Lower bounds from spin-reflection positivity for a 12-site piece of the triangular lattice in the attractive Hubbard model

The sites, with one orbital each, lie on a triangular grid:

 1   2   3   4   5
       6       7   8
         9  10  11
          12

The 18 nearest-neighbour bonds are 1–2–3–4–5, 7–8, 9–10–11, 2–6, 3–6, 4–7, 5–7, 5–8, 6–9, 7–10, 7–11, 8–11, 9–12 and 10–12. The Hamiltonian is H = −t Σ hᵢⱼ + U Σ nᵢ↑nᵢ↓, where hᵢⱼ = Σσ (c†ᵢσ cⱼσ + h.c.) hops along a bond. Here t = 1 and U = −1, so energies are in units of t.

E(N) is the lowest energy of this finite lattice model with N electrons. We certify E(12) and its even neighbours.

Bounds are rounded outwards (lower ones down, upper ones up), unless marked ≈. Differences and percentages come from the printed numbers, and errors marked < are rounded up.

Every multiplet of 12 electrons has a state with six of each spin. Its amplitudes form a 924×924 matrix W, indexed by the up and down occupations a and b. H acts as L(W) = TW + WT + D∘W, where T is the one-body operator for six spinless fermions, ∘ multiplies entries and D(a, b) = −a·b. So D is minus a Gram matrix.

Replacing a Hermitian W by |W| can't raise that term and changes no other, so some lowest state has W₀ ⪰ 0 (Lieb). If W ≻ 0 and L(W) ⪰ eW, then E(12) tr(W₀W) = tr(W₀L(W)) ≥ e tr(W₀W). This matrix form of Barta's bound needs only 924×924 factorizations for 853,776 amplitudes. The one-electron levels are −3.3889, −2.3688, −1.9918, −0.7903, −0.2245, −0.0507, 0.6840, 1.1173, 1.5238, 1.5841, 1.7475 and 2.1583. W = 1 has L(W) = 2T − 6, so the lowest six give e ≈ 2×(−8.8150) − 6 = −23.6300. The best determinant found gives −20.74779 and a converged Lanczos vector −20.90890. Errors below are measured from the latter, as shares of the correlation energy between the two, 0.16111.

The matrix exp(−βT) is a number-projected BCS state, and multiplying its entries by exp(−gD), a Gutzwiller factor, keeps it positive. With tr W² = 1 and δ = 10⁻⁷ added to the diagonal, the largest e and the Rayleigh quotient bracket E(12) (a dash is below −100):

β | g = 0 | g = 0.05 | g = 0.1 | g = 0.2 | g = 0.3
0.3 | [−22.0, −15.1] | [−22.1, −14.8] | [−22.1, −14.5] | [−22.2, −14.0] | [−22.3, −13.4]
0.5 | [−21.52, −17.8] | [−21.56, −17.6] | [−21.61, −17.4] | [−21.71, −16.9] | [−21.82, −16.4]
0.7 | [−24.0, −19.1] | [−21.31, −19.0] | [−21.35, −18.9] | [−21.44, −18.5] | [−21.55, −18.1]
1.5 | [–, −20.55] | [−45, −20.59] | [−24.7, −20.60] | [−21.08, −20.52] | [−21.17, −20.33]
3 | [–, −20.73] | [−59, −20.810] | [−46, −20.858] | [−41, −20.867] | [−37, −20.76]
10 | [–, −20.71] | [–, −20.79] | [–, −20.851] | [–, −20.870] | [–, −20.77]

The best lower bound here, at β = 1.5 and g = 0.2, errs by 106%, and the best upper bound, at β = 10 and g = 0.2, by 24%. The latter state's own lower bound is worse than that of W = 1. Lanczos vectors grown from W = 1 needn't be positive, so δ is tuned for their lower bounds.

steps | least eigenvalue of W | δ | E(12) ≥ | error | E(12) ≤ | error
4 | −0.04 | 0.1 | −22.28 | 851% | −17.220 | >1000%
8 | −0.01 | 0.03 | −21.18 | 168% | −20.302 | 377%
12 | −0.02 | 0.1 | −21.23 | 199% | −20.858 | 32%
16 | −0.002 | 0.1 | −21.71 | 497% | −20.9061 | 1.7%
24 | −6×10⁻⁵ | 0.001 | −20.985 | 47% | −20.90888 | 0.012%
32 | −5×10⁻⁶ | 10⁻⁴ | −20.921 | 7.5% | −20.90890 | <0.007%

After 89 Lanczos steps, W's eigenvalues begin 0.981, 0.089, 0.077, 0.075 and 0.063, and 54 of the 924 are below 10⁻⁷. With δ = 10⁻⁷ it proves −20.90891 ≤ E(12) ≤ −20.90890, in 10 s. Other sectors go the same way.

N | size of W | free electrons | E(N) ≥ | E(N) ≤ | E(N) − E(N − 2)
6 | 220 | −15.4990 | −16.4129 | −16.4128 | –
8 | 495 | −17.0796 | −18.5977 | −18.5976 | [−2.1849, −2.1847]
10 | 792 | −17.5286 | −19.9255 | −19.9254 | [−1.3279, −1.3277]
12 | 924 | −17.6300 | −20.9090 | −20.9089 | [−0.9836, −0.9834]
14 | 792 | −16.2620 | −20.6669 | −20.6668 | [0.2420, 0.2422]
16 | 495 | −14.0274 | −19.6817 | −19.6816 | [0.9851, 0.9853]

So at N = 12 the next pair costs 1.2254 to 1.2258 more than the last, against 1.4694 for free electrons.